Certifying the spin gap of a C₁₂H₁₂ hydrocarbon with one hexagon in the extended Hubbard model

The molecule is C₁₂H₁₂, with the SMILES C=CC(=C)C=C1C=CC(=C)C=C1. Its 12 carbons, numbered in that order, have one π orbital each, and the 12 bonds are 1–2–3–4, 5–6–7–8–9–10, 11–12, 3–5, 6–12 and 9–11. The Hamiltonian is H = −t Σ hᵢⱼ + U Σ nᵢ↑nᵢ↓ + V Σ (nᵢ − 1)(nⱼ − 1), where hᵢⱼ = Σσ (c†ᵢσ cⱼσ + h.c.) hops along a bond. Here t = 1, U = 3 and V = 1 on the bonds, so energies are in units of t.

For 12 π electrons in this finite lattice model, E(S) is the lowest energy with total spin S. Which spin lies lowest, and by how much?

Bounds are rounded outwards (lower ones down, upper ones up). Gaps and percentages come from the rounded numbers.

The Hückel levels are ±2.227, ±1.877, ±1.386, ±1, ±0.735 and ±0.235, so 12 free electrons close a shell below a gap of 0.470. Atom by atom, the frontier orbitals are (0.12, 0.03, −0.11, −0.48, 0.43, 0.21, −0.19, −0.26, 0.13, 0.54, −0.26, −0.19) at −0.235 and (0.12, −0.03, −0.11, 0.48, −0.43, 0.21, 0.19, −0.26, −0.13, 0.54, −0.26, 0.19) at 0.235. Atoms 1, 3, 6, 8, 10 and 11 form one sublattice, against six in the other, so Ovchinnikov's rule suggests S = 0. The table has the first four of the seven possible spins.

S | multiplets | free electrons | E(S) ≤ (Lanczos vector)
0 | 226,512 | −14.92 | −9.755
1 | 382,239 | −14.45 | −9.490
2 | 196,625 | −12.98 | −8.532
3 | 44,044 | −10.98 | −7.188

The trial states suggest Δ = E(1) − E(0) ≈ 0.265, but a positive lower bound on Δ needs a lower bound on E(1) above −9.755. We minimize ⟨H⟩ over moments for which ⟨A†B⟩ is a positive semidefinite matrix, and verify the dual solution in interval arithmetic. The sector enters as ⟨A†Z⟩ = 0 for Z = Σnᵢ − 12 and the total Sᶻ − S and S⁺, which annihilate a multiplet's top state. Moments are averaged over particle–hole conjugation and the symmetry (7↔12, 8↔11). Rung 0 draws A and B from 1, cᵢσ, nᵢ, nᵢ↑nᵢ↓, cᵢ↑cᵢ↓ and the spins Sᵢ, and each later rung adds a family, all together with adjoints, spin-rotated images and i ↔ j.

rung | added | moments | seconds | E(0) ≥ | E(1) ≥ | Δ ≥ | Δ ≤
0 | – | 228 and 402 | 0.3 | −14.921 | −14.451 | −4.696 | 5.431
1 | nᵢ↓cᵢ↑ on the 12 atoms | 296 and 544 | 0.5 | −12.597 | −12.274 | −2.519 | 3.107
2 | c†ᵢσ cⱼσ′ and cᵢσ cⱼσ′ on the 12 bonds | 593 and 1257 | 2.7 | −10.556 | −10.192 | −0.437 | 1.066
3 | Sᶻᵢcⱼ↑ + S⁻ᵢcⱼ↓ on the 12 bonds | 810 and 1694 | 5.0 | −10.298 | −10.015 | −0.260 | 0.808
4 | nᵢcⱼ↑ on the 12 bonds | 1149 and 2384 | 13 | −10.121 | −9.835 | −0.080 | 0.631
5 | c†ⱼ↓cᵢ↑cᵢ↓ on the 12 bonds | 1610 and 3318 | 28 | −10.045 | −9.747 | 0.008 | 0.555

Rung 5 is the first to prove Δ > 0, and the last bracket is 206% as wide as the expected gap. For the other spins, rung 2 without the condition on S⁺ gives E(S) ≥ −9.211 for all S ≥ 2. So the ground state is a singlet, as the sublattice count suggested, and these bounds put every other spin at least 0.008 higher. The differences of each rung's two lower bounds, 0.323, 0.364, 0.283, 0.286 and 0.298 from rung 1 on, are only estimates. At rung 3, a rotation-invariant mixture with only ⟨S²⟩ ≥ 2 has 810 moments and gives E(1) ≥ −10.296, a loss of 0.281. Keeping Sᶻ = 1 but dropping the condition on S⁺ gives −10.016, a loss of 0.001.

Some uncertified moments at rung 5, beside the symmetry-averaged trial states', are:

moment | S = 0, optimum | S = 0, trial | S = 1, optimum | S = 1, trial
⟨Sᶻ₁⟩ | 0.000 | 0.000 | 0.020 | −0.025
⟨Sᶻ₂⟩ | 0.000 | 0.000 | 0.015 | 0.020
⟨Sᶻ₃⟩ | 0.000 | 0.000 | −0.026 | −0.058
⟨Sᶻ₄⟩ | 0.000 | 0.000 | 0.269 | 0.288
⟨Sᶻ₅⟩ | 0.000 | 0.000 | 0.181 | 0.227
⟨Sᶻ₆⟩ | 0.000 | 0.000 | 0.029 | 0.026
⟨Sᶻ₇⟩ | 0.000 | 0.000 | 0.031 | 0.016
⟨Sᶻ₈⟩ | 0.000 | 0.000 | 0.070 | 0.073
⟨h₁₂⟩ | 1.649 | 1.674 | 1.598 | 1.673
⟨h₂₃⟩ | 0.735 | 0.690 | 0.770 | 0.690
⟨h₃₄⟩ | 1.329 | 1.427 | 1.137 | 1.183
⟨h₃₅⟩ | 0.988 | 0.891 | 1.126 | 1.150
⟨h₅₆⟩ | 1.146 | 1.212 | 0.887 | 0.764
⟨h₆₇⟩ | 0.949 | 0.905 | 1.073 | 1.127
⟨h₇₈⟩ | 1.433 | 1.481 | 1.278 | 1.284
⟨h₈₉⟩ | 0.921 | 0.874 | 1.049 | 1.079
electrons per orbital at −0.735 | 1.851 | 1.858 | 1.790 | 1.842
electrons per orbital at −0.235 | 1.515 | 1.642 | 1.102 | 1.022
electrons per orbital at 0.235 | 0.485 | 0.358 | 0.898 | 0.978
electrons per orbital at 0.735 | 0.149 | 0.142 | 0.210 | 0.158

For other values of V the first rungs give these lower bounds on Δ.

V | E(0) ≤ | E(1) ≤ | difference | rung 1 | rung 2 | rung 3 | rung 4
0 | −8.199 | −7.991 | 0.208 | −0.561 | −0.474 | −0.093 | −0.064
0.375 | −8.716 | −8.489 | 0.227 | −1.161 | −0.439 | −0.137 | −0.042
0.75 | −9.307 | −9.059 | 0.248 | −1.916 | −0.431 | −0.196 | −0.060
1.5 | −10.854 | −10.537 | 0.317 | −3.993 | −0.542 | −0.496 | −0.181
3 | −21.472 | −18.612 | 2.860 | −4.685 | 0.927 | 0.927 | 1.495